Stability against breakup of t π⁺ π⁻ μ⁻

Four point charges move in continuous three-dimensional space, with H = Σ pᵢ²/2mᵢ + Σᵢ<ⱼ qᵢqⱼ/rᵢⱼ and ħ = 1. Particles 1 to 4 are t, π⁺, π⁻, μ⁻, with charges +1, +1, −1, −1 and masses 26.58, 1.321, 1.321, 1 in muon masses, so that energies are in muonic hartree. Only Coulomb forces act, and nothing decays. E is the bottom of the spectrum, at zero total momentum. Labels such as 13 name groups of particles. Is there a bound state, and by how much?

All bounds are rounded outwards (lower ones down, upper ones up), with T and the required −V rounded up. Percentages come from the printed numbers and, except the first trial function's, are rounded down.

By the HVZ theorem the continuum starts at the lowest breakup into two fragments. A trial energy proves binding only against lower bounds on those. A fragment with no attraction counts as 0, and a pair with attraction −g/r and ν = 1/mᵢ + 1/mⱼ has −g²/(2ν). Triples are bounded below by a verified local energy (Barta) or by their pairs. Upper bounds come from Gaussians or from their own breakups. Rounded outwards:
13 (t π⁻): g = 1, ν = 1/26.58 + 1/1.321, energy [−0.62923, −0.62922]
14 (t μ⁻): g = 1, ν = 1/26.58 + 1, energy [−0.48188, −0.48187]
23 (π⁺ π⁻): g = 1, ν = 1/1.321 + 1/1.321, energy −0.33025
24 (π⁺ μ⁻): g = 1, ν = 1/1.321 + 1, energy [−0.28458, −0.28457]
123 (t π⁺ π⁻): [−0.63002, −0.62922], not shown to be below its pair 13
124 (t π⁺ μ⁻): [−0.48265, −0.48187], not shown to be below its pair 14
134 (t π⁻ μ⁻): [−0.63243, −0.62922], not shown to be below its pair 13
234 (π⁺ π⁻ μ⁻): [−0.33297, −0.33100], at least 0.22% below its pair 23

The breakups are:
fragments | their charges | energy
13 + 24 | 0, 0 | [−0.91381, −0.91379]
14 + 23 | 0, 0 | [−0.81213, −0.81212]
134 + 2 | −1, +1 | [−0.63243, −0.62922]
123 + 4 | +1, −1 | [−0.63002, −0.62922]
124 + 3 | +1, −1 | [−0.48265, −0.48187]
234 + 1 | −1, +1 | [−0.33297, −0.33100]
12 + 34 | +2, −2 | 0
The lowest is 13 + 24.

A first trial function is exp(−Σ aᵢⱼrᵢⱼ²), with a₁₃ = 0.45, a₁₄ = 0.0018, a₂₃ = 8.3×10⁻⁴, a₂₄ = 0.091 and the rest zero. Its kinetic energy is (3/2)Σaν ≈ (3/2)(0.45 × 0.7946 + 0.0018 × 1.038 + 8.3×10⁻⁴ × 1.514 + 0.091 × 1.757) ≈ 0.781. Each ⟨1/r⟩ is √(8/(πΩ)), where Ω is the pair's resistance in a network of conductances aᵢⱼ: Ω₁₂ = 385.6, Ω₁₃ = 2.219, Ω₁₄ = 381.5, Ω₂₃ = 386.4, Ω₂₄ = 10.92, Ω₃₄ = 382.4. The potential energy is 0.08126 − 1.071 − 0.08170 − 0.08118 − 0.4829 + 0.08160 ≈ −1.554. The total, about −0.773, is 15% short of −0.91381.

Sums of such Gaussians, with every aᵢⱼ locally optimized as a random search adds terms, under a growing cap on their widths, give in ball arithmetic the upper bounds U. Margins are relative, and rounded down.
Gaussians | U | margin below −0.91381 | seconds
1 | −0.772 | −15.6% | 0.07
3 | −0.883 | −3.38% | 0.2
8 | −0.909 | −0.527% | 0.7
20 | −0.91305 | −0.0832% | 1.6
60 | −0.92123 | 0.811% | 3.5
200 | −0.92206 | 0.902% | 15
With one Gaussian, this search didn't improve on the function above.

U first passes −0.91381 with 60 Gaussians. The system is bound, by at least 0.00825. A separate splitting of H into triples gives E ≥ −1.0442, so the binding energy is at most 0.131.

In the last trial state (⟨1/r⟩ is rounded so as to raise the energy, and ⟨r⟩ is uncertified):
pairs | qᵢqⱼ | ⟨1/r⟩ | ⟨r⟩ | ⟨r⟩ of the pair alone
12 | +1 | 0.33239 | 4.25 | –
13 | −1 | 1.1424 | 1.38 | 1.19
14 | −1 | 0.45799 | 3.96 | 1.56
23 | −1 | 0.37163 | 4.27 | 2.27
24 | −1 | 0.54136 | 2.73 | 2.64
34 | +1 | 0.33691 | 4.35 | –
Its potential energy is thus V ≤ −1.8440, and its kinetic energy is found to be T ≤ 0.80201/m₁ + 0.18548/m₂ + 0.69450/m₃ + 0.22576/m₄. For other masses the same state, best dilated, gives E ≤ −V²/(4T). That proves binding if it's below each breakup whose fragments don't have opposite charges, since a 1/r tail binds any that do. For example:
change | T | E ≤ | those breakups ≥ | verdict
m₁ × 0.8 | 0.92963 | −0.9144 | −0.9065 (13 + 24) | bound
m₁ × 1.25 | 0.91605 | −0.9279 | −0.9199 (13 + 24) | bound
m₂ × 0.8 | 0.95719 | −0.8881 | −0.8862 (13 + 24) | bound
m₂ × 1.25 | 0.89400 | −0.9508 | −0.9407 (13 + 24) | bound
m₃ × 0.8 | 1.0536 | −0.8068 | −0.7928 (13 + 24) | bound
m₃ × 1.25 | 0.81694 | −1.0405 | −1.0620 (13 + 24) | undecided
m₄ × 0.8 | 0.97853 | −0.8687 | −0.8784 (13 + 24) | undecided
m₄ × 1.25 | 0.87693 | −0.9693 | −0.9504 (13 + 24) | bound
At the original masses it's enough that −V ≥ 1.8359 > √(4 × 0.92209 × 0.91381). The repulsions add up to at most 0.6693 and can only raise thresholds, so they could all be 1.2% stronger.

Suppose that only one level of the trial state's symmetry lay below ρ = −0.91381, which isn't proved. With the state's variance of 0.0368 and ρ − U ≥ 0.00825, Temple's inequality would give E ≥ −0.922069 − 0.0368/0.00825 ≥ −5.39, no better than −1.0442. A further calculation, which weights the residual by the inverse kinetic energy (Lehmann and Goerisch), would give −0.9331. Without the hypothesis, this shows only that some level lies between that value and ρ.